Lower bounds from smaller clusters, for a biexciton with hole masses 3 and 1 and electron masses 10 and 1 in a plane

Four point charges move in a continuous plane, with H = Σ pᵢ²/2mᵢ + Σᵢ<ⱼ qᵢqⱼ/rᵢⱼ and ħ = 1. Particles 1 to 4 have charges −1, +1, +1, −1 and masses 10, 3, 1, 1. E is the bottom of the spectrum, at zero total momentum. Labels such as 12 name groups of particles. Bound E by splitting H.

Bounds are rounded outwards (lower ones down, upper ones up). Gaps, and percentages of them, come from the printed numbers.

If H is split into pieces, E is at least the sum of their ground energies. An attraction −g/r with kinetic energy νk²/2, where the momentum k is conjugate to the separation, has the ground energy −2g²/ν. An isolated pair has ν = 1/mᵢ + 1/mⱼ:
attracting pairs | g | ν | energy alone
12 | 1 | 13/30 | −60/13
13 | 1 | 1.1 | −20/11
24 | 1 | 4/3 | −1.5
34 | 1 | 2 | −1

Drop the repulsions (14, 23) and divide each particle's kinetic energy equally among its attractions. Rounded down, the pairs get ν₁₂ = 0.2166; ν₁₃ = 0.55; ν₂₄ = 2/3; ν₃₄ = 1, so E ≥ −2[1/0.2166 + 1/0.55 + 1/(2/3) + 1/1] ≥ −17.870. Better, particle 1 gives all to 12; 2 gives all to 12; 3 gives 0.67 to 13 and 0.33 to 34; 4 gives 0.67 to 24 and 0.33 to 34. Then ν₁₂ = 13/30; ν₁₃ = ν₂₄ = 0.67; ν₃₄ = 0.66, and E ≥ −2[1/(13/30) + 2 × 1/0.67 + 1/0.66] ≥ −13.616.

At zero total momentum p₁ can be eliminated, and any combination Σcₙpₙ with cⱼ − cᵢ = 1 (and c₁ = 0) is conjugate to the separation of i and j. A semidefinite program picks
k₁₂ = p₂ + 0.214p₃ + 0.412p₄, ν₁₂ = 0.415
k₁₃ = 0.054p₂ + p₃ + 0.242p₄, ν₁₃ = 0.828
k₂₄ = −0.128p₂ + 0.162p₃ + 0.872p₄, ν₂₄ = 0.891
k₃₄ = 0.031p₂ − 0.465p₃ + 0.535p₄, ν₃₄ = 1.057
To three decimals, Σνk² is 0.433p₂² + 1.099p₃² + 1.099p₄² + 0.2p₂·p₃ + 0.2p₂·p₄ + 0.2p₃·p₄, and twice the kinetic energy is 0.433p₂² + 1.1p₃² + 1.1p₄² + 0.2p₂·p₃ + 0.2p₂·p₄ + 0.2p₃·p₄. Unrounded, the latter minus the former is positive semidefinite. So E ≥ −2[1/0.415 + 1/0.828 + 1/0.891 + 1/1.057] ≥ −11.372.

A triple can also keep part of a repulsion. Each takes a positive part of the kinetic form, which fixes its three ν (rounded here, with their shares of the isolated values; the rest of each is spent in triples that lack that pair). Its energy is at least inf (hφ)/φ for its Hamiltonian h and any φ > 0 (Barta). Here log φ is a polynomial of 255 terms in compactified distances, and Bernstein expansions verify the infimum. With optimized shares:
123: potential −0.52/r₁₂ − 0.88/r₁₃ + 0.87/r₂₃, with ν₁₂ = 0.2222 (51%), ν₁₃ = 0.6241 (57%), ν₂₃ = 0.5085 (38%). Its pair 13 alone would have −2.482, and the triple is above −2.5196.
124: potential −0.48/r₁₂ − 0.87/r₂₄ + 0.86/r₁₄, with ν₁₂ = 0.2105 (49%), ν₂₄ = 0.6952 (52%), ν₁₄ = 0.3135 (29%). Its pair 12 alone would have −2.189, and the triple is above −2.2833.
134: potential −0.12/r₁₃ − 0.53/r₃₄ + 0.14/r₁₄, with ν₁₃ = 0.2870 (26%), ν₃₄ = 0.9326 (47%), ν₁₄ = 0.1971 (18%). Its pair 34 alone would have −0.6024, and the triple is above −0.6161.
234: potential −0.13/r₂₄ − 0.47/r₃₄ + 0.13/r₂₃, with ν₂₄ = 0.3346 (25%), ν₃₄ = 0.8380 (42%), ν₂₃ = 0.1321 (9.9%). Its pair 34 alone would have −0.5272, and the triple is above −0.5612.
So E ≥ −2.5196 − 2.2833 − 0.6161 − 0.5612 ≥ −5.981.

From above, 200 correlated Gaussians give E ≤ −5.625, in ball arithmetic. Relative to that energy:
pieces | E ≥ | gap | seconds
pairs, equal shares | −17.870 | 218% | –
pairs, tuned shares | −13.616 | 142% | –
pairs, mixed momenta | −11.372 | 102% | 0.06
triples | −5.981 | 6.3% | 310
Thus −5.981 ≤ E ≤ −5.625, from the row for triples. Triples close 94% of the gap that pairs leave.

The rest is uncertified. The triples' own trial energies add up to −5.890, so up to about 26% of their gap comes from bounding them, and the rest from the splitting. With the repulsions dropped, the best triples would give about −11.0. In the Gaussian state the repulsion is 0.623 (14) and 0.637 (23), or 22% of the pairs' gap of 5.747. Each triple's mean in that state exceeds its bound. The last column is the loss, relative to |E|, of the best splitting without that triple and its copies.
triple | mean | excess, over all copies | loss without it
123 | −2.3807 | 0.1389 | 21%
124 | −2.1559 | 0.1274 | 20%
134 | −0.5759 | 0.0402 | 1.4%
234 | −0.5125 | 0.0487 | 2.0%

The relaxations' optimal ⟨1/r⟩, beside the Gaussian state's:
pairs | coupling | pairs' optimum | triples' optimum | Gaussians
12 | −1 | 9.64 | 8.4 | 9.14
13 | −1 | 4.83 | 1.9 | 0.701
14 | +1 | dropped | 1.3 | 0.623
23 | +1 | dropped | 1.2 | 0.637
24 | −1 | 4.49 | 1.8 | 0.668
34 | −1 | 3.78 | 2.2 | 2.00